Sturmian bounds for H₅⁴⁺ as an uneven chain

Nuclei 1–5, each of charge 1, are fixed on the z axis at 0, 1.2, 3.6, 6 and 7.2. An electron in ℝ³, at distances r₁, …, r₅ from them, has H = −½Δ − 1/r₁ − … − 1/r₅ in atomic units. We enclose its ground energy E.

Bounds are rounded outwards (lower ones down, upper ones up), and the ratios Mv/v up for E's lower bound and down for its upper one. Gaps and percentages of −E come from the printed bounds.

The point group D∞h makes the sites within {1,5} and {2,4} equivalent. The table gives the distances Rᵢⱼ, the potential of the other charges Zⱼ, and ⟨H⟩ (rounded up) in each nucleus's own 1s orbital. Distances, overlaps and matrices are shown rounded, but used unrounded.
site | to 1 | to 2 | to 3 | to 4 | to 5 | Σ Zⱼ/Rᵢⱼ | 1s energy
1 | 0 | 1.2 | 3.6 | 6 | 7.2 | 1.42 | −1.74
2 | 1.2 | 0 | 2.4 | 4.8 | 6 | 1.63 | −1.94
3 | 3.6 | 2.4 | 0 | 2.4 | 3.6 | 1.39 | −1.86
Site 2 gives E ≤ −1.94, and merging all 5 units of charge gives E ≥ −12.5.

In the inner product of −½Δ + k²/2, k/rᵢ = Σₙ Pᵢₙ/n, where Pᵢₙ projects on the n² Sturmians of shell n about site i (hydrogen orbitals, all with exponent k). So H ≥ −k²/2 exactly when K = Σ ZᵢPᵢₙ/n is at most k (Birman–Schwinger). Past shell N, replacing 1/n by 1/(N+1) raises K and gives a lower bound on E, while replacing it by 0 gives an upper bound. As Σₙ Pᵢₙ = 1, either leaves a finite matrix.

For N = 1, K ≤ 2.5 + ½Σ ZᵢPᵢ₁, and that sum's nonzero eigenvalues are those of Mᵢⱼ = S(Rᵢⱼ)Zⱼ, with the overlap S(R) = (1+kR)e^(−kR). For a positive v, the top one lies between the least and greatest (Mv)ᵢ/vᵢ (Collatz–Wielandt). At k = 3.1, S(1.2) = 0.114, S(2.4) = 0.0050 and the rest are under 0.0005. Here are M, with its columns summed over equivalent sites, and a v:
M | 1,5 | 2,4 | 3 | v | Mv/v
1 | 1.000 | 0.114 | <0.001 | 1 | 1.115
2 | 0.114 | 1.000 | 0.005 | 1 | 1.120
3 | <0.001 | 0.010 | 1 | 1 | 1.011
So K ≤ 2.5 + 1.120/2 ≤ 3.1, and E ≥ −4.805.
For the upper bound, K ≥ Σ ZᵢPᵢ₁. At k = 1.5, S(1.2) = 0.463, S(2.4) = 0.126, S(3.6) = 0.029, S(4.8) = 0.0061, S(6) = 0.0012 and the rest are under 0.0005. Here are M, with its columns summed over equivalent sites, and a v:
M | 1,5 | 2,4 | 3 | v | Mv/v
1 | 1.000 | 0.464 | 0.029 | 11 | 1.524
2 | 0.464 | 1.006 | 0.126 | 12 | 1.504
3 | 0.058 | 0.251 | 1 | 7 | 1.521
So K reaches 1.504 ≥ 1.5, and E ≤ −1.125.

More shells, with k tuned, give these bounds in interval arithmetic. Only functions invariant under D∞h are needed, as the ground state is positive.
N | functions | tail 5/(N+1) | lower | upper | gap/(−E) | time
1 | 3 | 5/2 | −4.69 | −1.13 | 169% | 30 ms
2 | 8 | 5/3 | −3.16 | −1.41 | 83% | 20 ms
3 | 16 | 5/4 | −2.63 | −1.62 | 48% | 20 ms
4 | 26 | 1 | −2.39 | −1.76 | 30% | 30 ms
6 | 54 | 5/7 | −2.20 | −1.95 | 12% | 30 ms
8 | 92 | 5/9 | −2.138 | −2.037 | 4.8% | 40 ms
12 | 198 | 5/13 | −2.115 | −2.088 | 1.3% | 90 ms
16 | 344 | 5/17 | −2.1100 | −2.1002 | 0.47% | 0.2 s
20 | 530 | 5/21 | −2.1085 | −2.1036 | 0.23% | 0.5 s
From N = 12 to 20 the gap falls like N^−3.3. The upper bound passes site 2's −1.94 by N = 6. An uncertified Ritz calculation in 215 Gaussians gives −2.1067.

A cut only misprices the weight beyond it. Here, uncertified, are the N = 20 trial state's weights ⟨Pᵢₙ⟩ in percent, the Gaussians' ⟨1/rᵢ⟩ = −∂E/∂Zᵢ, and the same derivative of the N = 2 lower bound.
site | n=1 | 2 | 3 | 4 | 5 | 6 | n>6 | ⟨1/rᵢ⟩ | at N=2
1 | 16.9 | 16.6 | 10.2 | 5.0 | 5.4 | 8.0 | 37.9 | 0.502 | 1.18
2 | 30.7 | 12.9 | 7.4 | 6.4 | 8.7 | 7.5 | 26.4 | 0.652 | 1.19
3 | 14.4 | 12.8 | 21.2 | 22.1 | 16.5 | 2.6 | 10.4 | 0.525 | 0.736
So ⟨−½Δ⟩ ≈ −2.107 + 2×0.502 + 2×0.652 + 0.525 ≈ 0.73. Cutting only some sites from 20 shells to 2 drops the lower bound from −2.109 to −2.463 for {1,5} (17% of −E), −2.404 for {2,4} (14%) and −2.238 for {3} (6.1%).

Changing the charge of {1,5}, at N = 20:
charge | E
0.25 | [−1.5255, −1.5239]
0.5 | [−1.6939, −1.6917]
0.75 | [−1.8823, −1.8794]
1 | [−2.1085, −2.1036]
1.25 | [−2.3921, −2.3824]
1.5 | [−2.743, −2.723]
E is concave in it, with slope −2⟨1/r₁⟩. So the chords from 1 to 0.75 and 1.25 prove 0.44 ≤ ⟨1/r₁⟩ ≤ 0.577.